Ground state of a quantum graph with three independent loops and five Dirichlet ends

The wires are AB, BC, BD, BE, CF, DF, DH, EF, EG, FI, GH, AO, AO, CO, GO, HO of length 1. On each, the Hamiltonian is −d²/dx². At an end marked O, ψ = 0. At the vertices A to I, ψ is continuous and its outgoing slopes add up to zero. Bound the lowest level λ₁.

Bounds are rounded outwards (lower ones down, upper ones up), and the tabulated energies are rounded up. Gaps come from the printed bounds.

The total length is 16, and cutting FI would isolate a part from O, so rearrangement onto an interval with one free end gives λ₁ ≥ π²/1024 ≥ 0.00963.

The torsion function w solves −w″ = 1. Its vertex values, named after the vertices, obey Σ(own − neighbour's)/ℓ = Σℓ/2, summed over a vertex's wires, of lengths ℓ:

6A − 2B = 3
−A + 4B − C − D − E = 2
−2B + 6C − 2F = 3
−2B + 6D − 2F − 2H = 3
−2B + 6E − 2F − 2G = 3
−C − D − E + 4F − I = 2
−2E + 6G − 2H = 3
−2D − 2G + 6H = 3
−2F + 2I = 1

So (A, B, C, D, E, F, G, H, I) = (587, 1296, 1115, 1431, 1431, 1584, 948, 948, 1739)/310.

wire | ℓ | w, with x from the first end | maximum | ∫w | ∫w²
AB | 1 | 587/310 + 432x/155 − x²/2 | 4.181 at B | 3.120 | 10.17
BC | 1 | 648/155 − 13x/155 − x²/2 | 4.181 at B | 3.972 | 15.81
BD | 1 | 648/155 + 29x/31 − x²/2 | 4.618 at x = 29/31 | 4.482 | 20.10
BE | 1 | 648/155 + 29x/31 − x²/2 | 4.618 at x = 29/31 | 4.482 | 20.10
CF | 1 | 223/62 + 312x/155 − x²/2 | 5.110 at F | 4.437 | 19.88
DF | 1 | 1431/310 + 154x/155 − x²/2 | 5.110 at x = 154/155 | 4.946 | 24.49
DH | 1 | 1431/310 − 164x/155 − x²/2 | 4.616 at D | 3.920 | 15.57
EF | 1 | 1431/310 + 154x/155 − x²/2 | 5.110 at x = 154/155 | 4.946 | 24.49
EG | 1 | 1431/310 − 164x/155 − x²/2 | 4.616 at E | 3.920 | 15.57
FI | 1 | 792/155 + x − x²/2 | 5.610 at I | 5.443 | 29.65
GH | 1 | 474/155 + x/2 − x²/2 | 3.183 at x = 1/2 | 3.141 | 9.87
AO | 1 | 587/310 − 216x/155 − x²/2 | 1.894 at A | 1.030 | 1.36
AO | 1 | 587/310 − 216x/155 − x²/2 | 1.894 at A | 1.030 | 1.36
CO | 1 | 223/62 − 96x/31 − x²/2 | 3.597 at C | 1.882 | 4.62
GO | 1 | 474/155 − 793x/310 − x²/2 | 3.058 at G | 1.612 | 3.38
HO | 1 | 474/155 − 793x/310 − x²/2 | 3.058 at H | 1.612 | 3.38

For a positive function, the least value of −w″/w is a lower bound (Barta), so λ₁ ≥ 1/max w ≥ 0.1782. As a trial state, w gives λ₁ ≤ ∫w/∫w² ≈ 53.98/219.8, at most 0.2456.

Grounding one more vertex (ψ = 0 there) gives a lowest level of at most λ₂. The new torsion function peaks at 5.082 for A, 43/14 for B, 3.282 for C, 2.767 for D, 2.767 for E, 1.929 for F, 4.342 for G, 4.342 for H and 3.311 for I. With F grounded it has A = 43/38, B = 36/19, C = 43/38, D = 63/38, E = 63/38, G = 30/19, H = 30/19, I = 1/2 and peaks on BD and on BE, so Barta gives λ₂ ≥ 0.518.

The energy of w is 53.98/219.8 ≈ 0.2456, and its variance is 16/219.8 − 0.2456² ≈ 0.0125. Temple's bound is 0.2456 − 0.0125/(0.518 − 0.2456), so λ₁ ≥ 0.1997, above Barta's 0.1782. Each further step solves −v″ = w and replaces w by v. The table gives its energy and variance, and Temple's bound both with λ₂ ≥ 0.518 and with λ₂ ≥ 1.21, which an exact count of levels proves.

step | upper | variance | lower, with 0.518 | with 1.21 | smaller gap/upper | time so far
1 | 0.2456 | 0.0125 | 0.1997 | 0.2326 | 5.3% | <1 ms
2 | 0.241421 | 0.00012 | 0.24098 | 0.24129 | 0.054% | 2 ms
3 | 0.24132402 | 3.55×10⁻⁶ | 0.2413111 | 0.2413203 | 0.0015% | 4 ms
4 | 0.241320704 | 1.29×10⁻⁷ | 0.24132023 | 0.24132057 | 5.6×10⁻⁵% | 6 ms